Covering a molecule with small reduced density matrices: 6 electrons in 6 orbitals of the singlet [CH]SC=S with its H5–C1–S2–C3 dihedral at 120°

The singlet C₂H₂S₂ (SMILES [CH]SC=S, with its heavy atoms numbered from the left), turned about its C1–S2 bond so that the dihedral H5–C1–S2–C3 is 120° (from 180°). Bond lengths in Å: S2–C3 1.78; C3–H6 1.09. We keep 6 electrons in 6 localized RHF/6-31G orbitals, and freeze the other 40. Filled in the mean field: 1 = σ(S2–C3), 2 = σ(C3–H6), 3 = p(S2). Empty: 4 = p(C1), 5 = σ*(S2–C3), 6 = σ*(C3–H6).

H = Σ h_pq E_pq + ½ Σ (pq|rs)(E_pq E_rs − δ_qr E_ps), where E_pq = a_p†a_q + b_p†b_q, and a and b annihilate up and down electrons. Our bounds are for this finite model, defined by these rounded integrals, with h_pq = h_qp, (pq|rs) = (qp|rs) = (rs|pq) and all others zero. Repulsion integrals under 8 were replaced by their mean field. All energies are in millihartree.
h11 = −2894, h22 = −2737, h33 = −2109, h44 = −1448, h55 = −2090, h66 = −1759, h12 = −176, h13 = 25, h14 = −83, h15 = 140, h16 = −44, h23 = 11, h24 = −11, h25 = 77, h26 = −222, h34 = 125, h45 = 77, h46 = −14, h56 = 47
(11|11) = 595, (11|22) = 392, (11|33) = 383, (11|44) = 270, (11|55) = 519, (11|66) = 376, (22|22) = 705, (22|33) = 242, (22|44) = 216, (22|55) = 393, (22|66) = 642, (33|33) = 429, (33|44) = 311, (33|55) = 362, (33|66) = 233, (44|44) = 562, (44|55) = 260, (44|66) = 211, (55|55) = 498, (55|66) = 379, (66|66) = 641
(12|12) = 17, (13|13) = 27, (14|14) = 9, (15|15) = 129, (16|16) = 17, (25|25) = 22, (26|26) = 156, (34|34) = 43, (35|35) = 17, (56|56) = 20
(11|12) = 27, (11|14) = 33, (11|15) = −40, (11|25) = −29, (11|26) = 82, (11|34) = −41, (22|12) = 11, (22|14) = 16, (22|15) = −113, (22|16) = 30, (22|24) = 11, (22|25) = 9, (22|26) = 16, (22|45) = −9, (33|12) = 9, (33|14) = 10, (33|15) = 62, (33|25) = −19, (33|26) = 26, (33|34) = −43, (33|56) = −9, (44|12) = 11, (44|13) = −13, (44|14) = −27, (44|15) = 32, (44|25) = −12, (44|34) = 78, (44|56) = −11, (55|12) = 18, (55|14) = 26, (55|15) = −49, (55|16) = −8, (55|25) = −19, (55|26) = 89, (55|34) = −37, (66|14) = 15, (66|15) = −109, (66|16) = 25, (66|24) = 9, (66|25) = 12, (66|26) = −22, (66|45) = −9
(12|15) = −11, (12|16) = 11, (12|25) = −17, (12|26) = 15, (12|56) = −13, (13|35) = 16, (14|26) = 9, (14|34) = −13, (15|26) = −44, (15|34) = −14, (15|35) = 8, (15|45) = 11, (15|56) = −11, (16|25) = −11, (16|26) = −12, (16|56) = −16, (25|56) = 17, (26|34) = −8, (26|56) = 13

We want to raise a lower bound on the energy E of the lowest singlet by treating small clusters of orbitals exactly. Which clusters should they be, and how much does it matter that they agree where they overlap? The variational 2-RDM (two-electron reduced density matrix) lower bound, or bootstrap, is a semidefinite program. Its unknowns are the one- and two-body moments (expectation values), and it minimizes ⟨H⟩ under conditions that the true state meets. The moments that it finds, the minimizer, need not be those of any state. They can be taken real, and averaged over spin rotations. We start with the sum rules ⟨N⟩ = 6, ⟨E_pq N⟩ = 6⟨E_pq⟩ and ⟨S²⟩ = 0, and with ⟨O†O⟩ ≥ 0 for every O that removes two electrons (the P condition), adds two (Q) or moves one (G). At each step we try several further conditions, and keep the cheapest that gains at least half as much as the best.

For orbital 1, say, n1 = E11, m1 = 2 − n1, S1 is its spin, and z1, s1 and d1 project on zero, single and double occupation. A configuration lists the number of electrons in each orbital. The upper bound comes from a trial state, here the lowest singlet eigenvector, at −9803.456. Its main configurations, with their weights rounded down, are 222000 97.7%, 022020 0.75%, 202002 0.72%, 220200 0.26%, 112011 0.14%, 221100 0.10%. Numbers are computed in floating point unless they are called proved. Proved bounds are rounded outwards. Unproved energies and gains can be off by 1 in their last digit, as we round them so that they add up. Working uses the printed numbers, an expectation value given without working uses the unrounded moments, and a 0 may be a small number rounded.

Step 1. P, Q and G give −9804.914, which leaves a gap of 1.458. We show a few of the moments, rounded, in units of 10⁻⁴. We mostly pick ones that differ a lot from the trial state's, or that a test below depends on.
moment | meaning | trial state | minimizer
d5 | σ*(S2–C3) doubly occupied | 83 | 92
m3n5 | holes in p(S2) times electrons in σ*(S2–C3) | 22 | 83
n4n5 | electrons in p(C1) times electrons in σ*(S2–C3) | 8 | 64
n5n6 | electrons in σ*(S2–C3) times electrons in σ*(C3–H6) | 18 | 74
S2·S5 | spin correlation of σ(C3–H6) and σ*(S2–C3) | 3 | 7
E62² | a pair from σ(C3–H6) to σ*(C3–H6) | −1709 | −1747
E61E52 | electrons from σ(S2–C3) to σ*(C3–H6) and from σ(C3–H6) to σ*(S2–C3) | −65 | 92
Against the trial state, the minimizer changes the terms of H that move no electrons by +1.78. Among the others, it saves most on moving a pair from σ(C3–H6) to σ*(C3–H6) (−0.59), then two electrons from σ(S2–C3) and σ(C3–H6) to σ*(S2–C3) and σ*(C3–H6) (−0.57), then a pair from σ(S2–C3) to σ*(S2–C3) (−0.46).
With K = n4 + n5 + n6 electrons excited, ⟨K(K − 1)⟩/⟨K⟩ would be 1 for double excitations alone. It is 1.00 in the trial state and 1.56 in the minimizer, whose excitations come in larger bunches.

Erdahl's T1 condition is ⟨O†O + OO†⟩ ≥ 0 for any sum O of products of three annihilators. The three-body terms cancel. T2 is like T1, but for products of a creator followed by two annihilators. The negative eigenvalues of the whole T1 matrix, over spin orbitals, add up to −406 in those units, with most weight on products of the orbitals 135 (10%), 125 (9%), 246 (8%) and 126 (7%). Those of T2 add up to −1911, led by 5†15 (4%), 1†34 (3%), 4†15 (3%) and 6†15 (3%).

To find the numbered tests, we scan thousands of simple inequalities at the minimizer, and pick a few that it breaks, favouring short ones with a large estimated gain.

(1) The spin of σ(C3–H6) can couple to σ*(S2–C3) only while that holds one electron, and S2·S5 is −¾ in a singlet and ¼ in a triplet. So S2·S5 ≤ ¼ s5.
⟨¼ s5 − S2·S5⟩ = ¼(14) − 7 = −3.5, which is impossible. The trial state gives 2.1.

(2) W = S1·S5 − S2·S5 vanishes unless σ*(S2–C3) has an unpaired electron. If only orbital 1 has one too, W ≥ −¾, and if only 2 has, W ≥ −¼. If both have, W is 0 in the quartet and ±½√3 in the doublets. So, rounding down, W ≥ −⅞ s5.
⟨⅞ s5 + S1·S5 − S2·S5⟩ = ⅞(14) + (−12) − 7 = −6.75, which is impossible. The trial state gives 3.4.

We can ask that a few orbitals have a positive reduced density matrix, with only the electron numbers and spins that the other orbitals can complete. Its higher moments are new unknowns, shared with any other condition on those orbitals.
A condition's cost is its number of Lagrange multipliers: one for an equation or inequality, and r(r + 1)/2 for each spin block with r rows, which makes 2034 for P, Q and G. Its least eigenvalue is that of its matrix at the current minimizer, in the moments' units, with a row for each distinct product of operators. Its gain is the rise in the bound when we add it and solve again. A density matrix has a row for each allowed state. Higher moments are chosen to make the least eigenvalue as large as possible, even where kept conditions share them.
We rank the small sets of orbitals by an estimate of their gain, and try the leading ones and a few others.
condition | cost | least eigenvalue | gain
density matrix of {2,5} | 15 | −1.9 | 0.016
density matrix of {1,2,5} | 105 | −0.61 | 0.096
density matrix of {1,3,4} | 105 | −1.0 | 0.155
density matrix of {1,4,5} | 105 | −0.84 | 0.147
density matrix of {1,5,6} | 105 | −0.73 | 0.083
density matrix of {3,4,5} | 105 | −0.74 | 0.163
We keep the density matrix of {3,4,5}, and the gap falls to 1.295.

T2′ extends T2 by letting each of its two squares add its own single annihilators, on any of the same orbitals, to O. Braces limit O to some orbitals. Doublet or quartet limits O to that spin. Occupation probabilities are only the diagonal of a density matrix: each pattern of up and down electrons on the orbitals gets a nonnegative probability. Three-positivity is ⟨O†O⟩ ≥ 0 for every O with terms of degree one and three, with the three-body moments as new unknowns.
How much of that density matrix was needed? Each of these follows from it, and is tried in its place.
condition | cost | least eigenvalue | gain | part of its gain
occupation probabilities of {3,4,5} | 36 | −0.06 | 0.001 | 1%
T1 on {3,4,5} | 37 | −7.2 | 0.096 | 59%
quartet T2 on {3,4,5} | 45 | −4.3 | 0.013 | 8%
density matrices of {3,4}, {3,5} and {4,5} | 45 | −1.9 | 0.005 | 3%
T2′ on {3,4,5} | 606 | −9.0 | 0.104 | 64%
T1 on {3,4,5} plus T2′ on {3,4,5} | 643 | – | 0.112 | 69%
three-positivity on {3,4,5} | 1094 | −6.1 | 0.155 | 95%

Step 2.
moment | meaning | trial state | minimizer
z2 | σ(C3–H6) empty | 75 | 81
m2m3 | holes in σ(C3–H6) times holes in p(S2) | 3 | 56
m3n6 | holes in p(S2) times electrons in σ*(C3–H6) | 3 | 51
n5n6 | electrons in σ*(S2–C3) times electrons in σ*(C3–H6) | 18 | 79
E62² | a pair from σ(C3–H6) to σ*(C3–H6) | −1709 | −1749
⟨K(K − 1)⟩/⟨K⟩ is 1.46, against 1.00 in the trial state.

(3) An odd number of electrons in p(S2), p(C1) and σ*(C3–H6) leaves a net spin. With Y = m3 − n4 − n6 + 1 and T = S3 + S4 + S6, Y + 2Tz is odd, so its square is at least 1, and averaging over rotations gives 3Y² + 4T² ≥ 3.
⟨Y²⟩ = ⟨1 + 3 m3 − n4 − n6 + 2 z3 + 2 d4 + 2 d6 − 2 m3n4 − 2 m3n6 + 2 n4n6⟩ = 10000 + 3(94) − 89 − 180 + 2(34) + 2(32) + 2(81) − 2(147) − 2(51) + 2(19) = 9949
⟨T²⟩ = ⟨¾ s3 + ¾ s4 + ¾ s6 + 2 S3·S4 + 2 S3·S6 + 2 S4·S6⟩ = ¾(27) + ¾(26) + ¾(18) + 2(−16) + 2(−3) + 2(0) = 15.25
⟨3Y² + 4T² − 3⟩ = 3(9949) + 4(15.25) − 30000 = −92, which is impossible. The trial state gives 103.

(4) W = 3 S2·S6 − 5 S2·S5 vanishes unless σ(C3–H6) has an unpaired electron. If only orbital 6 has one too, W ≥ −9/4, and if only 5 has, W ≥ −5/4. If both have, W is −½ in the quartet and −3 or 4 in the doublets. So W ≥ −3 s2.
⟨3 s2 + 3 S2·S6 − 5 S2·S5⟩ = 3(18) + 3(−11) − 5(7) = −14, which is impossible. The trial state gives 14.8.

An independent density matrix keeps its higher moments to itself, which matters only if it has two or more orbitals in common with another.
condition | cost | least eigenvalue | gain if independent | gain
density matrix of {1,2,4} | 105 | 0.07 | – | 0.000
density matrix of {1,2,6} | 105 | −0.49 | – | 0.227
density matrix of {1,3,4} | 105 | −0.27 | 0.031 | 0.042
density matrix of {1,4,5} | 105 | −0.24 | 0.040 | 0.048
density matrix of {1,5,6} | 105 | −0.75 | – | 0.065
density matrix of {2,5,6} | 105 | −0.74 | – | 0.264
density matrix of {3,4,6} | 105 | −0.23 | 0.005 | 0.005
We keep the density matrix of {2,5,6}, and the gap falls to 1.031.

Step 3.
moment | meaning | trial state | minimizer
m2m3 | holes in σ(C3–H6) times holes in p(S2) | 3 | 43
m2n4 | holes in σ(C3–H6) times electrons in p(C1) | 4 | 49
n4n5 | electrons in p(C1) times electrons in σ*(S2–C3) | 8 | 45
E51² | a pair from σ(S2–C3) to σ*(S2–C3) | −1735 | −1766
E61E52 | electrons from σ(S2–C3) to σ*(C3–H6) and from σ(C3–H6) to σ*(S2–C3) | −65 | 34
⟨K(K − 1)⟩/⟨K⟩ is 1.39, against 1.00 in the trial state.

The negative eigenvalues of T1 add up to −358, led by 135 (10%), 246 (10%), 256 (7%) and 145 (7%). Those of T2 add up to −1445, led by 2†15 (4%), 4†15 (4%), 1†26 (3%) and 5†26 (3%).

condition | cost | least eigenvalue | gain if independent | gain
density matrix of {1,2,6} | 105 | −0.47 | 0.165 | 0.172
density matrix of {1,3,4} | 105 | −0.26 | 0.038 | 0.049
density matrix of {1,3,6} | 105 | −0.41 | – | 0.011
density matrix of {1,4,5} | 105 | −0.31 | 0.039 | 0.053
density matrix of {1,5,6} | 105 | −0.30 | 0.017 | 0.049
We keep the density matrix of {1,2,6}, and the gap falls to 0.859.

Step 4.
moment | meaning | trial state | minimizer
m2m3 | holes in σ(C3–H6) times holes in p(S2) | 3 | 43
m2n4 | holes in σ(C3–H6) times electrons in p(C1) | 4 | 40
n4n5 | electrons in p(C1) times electrons in σ*(S2–C3) | 8 | 43
E51² | a pair from σ(S2–C3) to σ*(S2–C3) | −1735 | −1764
E61E52 | electrons from σ(S2–C3) to σ*(C3–H6) and from σ(C3–H6) to σ*(S2–C3) | −65 | 28
Against the trial state, the minimizer changes the terms of H that move no electrons by +1.63. Among the others, it saves most on moving two electrons from σ(S2–C3) and σ(C3–H6) to σ*(S2–C3) and σ*(C3–H6) (−0.37), then a pair from σ(S2–C3) to σ*(S2–C3) (−0.37), then a pair from σ(C3–H6) to σ*(C3–H6) (−0.25).
⟨K(K − 1)⟩/⟨K⟩ is 1.38, against 1.00 in the trial state.

condition | cost | least eigenvalue | gain if independent | gain
density matrix of {1,3,4} | 105 | −0.33 | 0.051 | 0.061
density matrix of {1,3,5} | 105 | −0.21 | 0.026 | 0.042
density matrix of {1,4,5} | 105 | −0.33 | 0.033 | 0.050
density matrix of {1,5,6} | 105 | −0.14 | 0.012 | 0.068
density matrix of {4,5,6} | 105 | −0.10 | 0.000 | 0.007
The last addition has raised the gain of the density matrix of {1,5,6} from 0.049 to 0.068. We keep the density matrix of {1,5,6}, and the gap falls to 0.791.

Step 5.
moment | meaning | trial state | minimizer
m2m3 | holes in σ(C3–H6) times holes in p(S2) | 3 | 44
m2n4 | holes in σ(C3–H6) times electrons in p(C1) | 4 | 44
n4n5 | electrons in p(C1) times electrons in σ*(S2–C3) | 8 | 45
E51² | a pair from σ(S2–C3) to σ*(S2–C3) | −1735 | −1760
E61E52 | electrons from σ(S2–C3) to σ*(C3–H6) and from σ(C3–H6) to σ*(S2–C3) | −65 | 54
⟨K(K − 1)⟩/⟨K⟩ is 1.34, against 1.00 in the trial state.

The negative eigenvalues of T1 add up to −309, led by 135 (10%), 246 (9%), 125 (9%) and 126 (6%). Those of T2 add up to −1259, led by 4†15 (4%), 6†15 (3%), 2†15 (3%) and 5†15 (3%).

condition | cost | least eigenvalue | gain if independent | gain
density matrix of {1,3,4} | 105 | −0.28 | 0.046 | 0.057
density matrix of {1,4,5} | 105 | −0.34 | 0.037 | 0.066
density matrix of {1,4,6} | 105 | −0.18 | 0.002 | 0.002
density matrix of {2,4,5} | 105 | −0.43 | 0.011 | 0.014
The last addition has raised the gain of the density matrix of {1,4,5} from 0.050 to 0.066. We keep the density matrix of {1,4,5}, and the gap falls to 0.725.

These five additions cost 525. Leaving out each addition in turn would lose 0.072, 0.170, 0.197, 0.084 and 0.066. For comparison, P, Q and G would leave 0.623 with the density matrices of all triples at a cost of 2100, or 0.243 with all of T1 at a cost of 2695, or 0.020 with all of T2′ at a cost of 30201.

For the conditions that we kept, the Lagrange multipliers write H as a constant plus terms with nonnegative expectation values (a sum-of-squares certificate, too long to print). Rounding them and the trial state, checking in exact arithmetic and rounding the result outwards proves −9804.182 ≤ E ≤ −9803.456.
Evaluating the certificate in the trial state shows where the remaining gap is, rounded so as to add up: 0.072 in P, 0.102 in Q, 0.307 in G, 0.030 in the density matrix of {3,4,5}, 0.075 in the density matrix of {2,5,6}, 0.035 in the density matrix of {1,2,6}, 0.064 in the density matrix of {1,5,6} and 0.040 in the density matrix of {1,4,5}.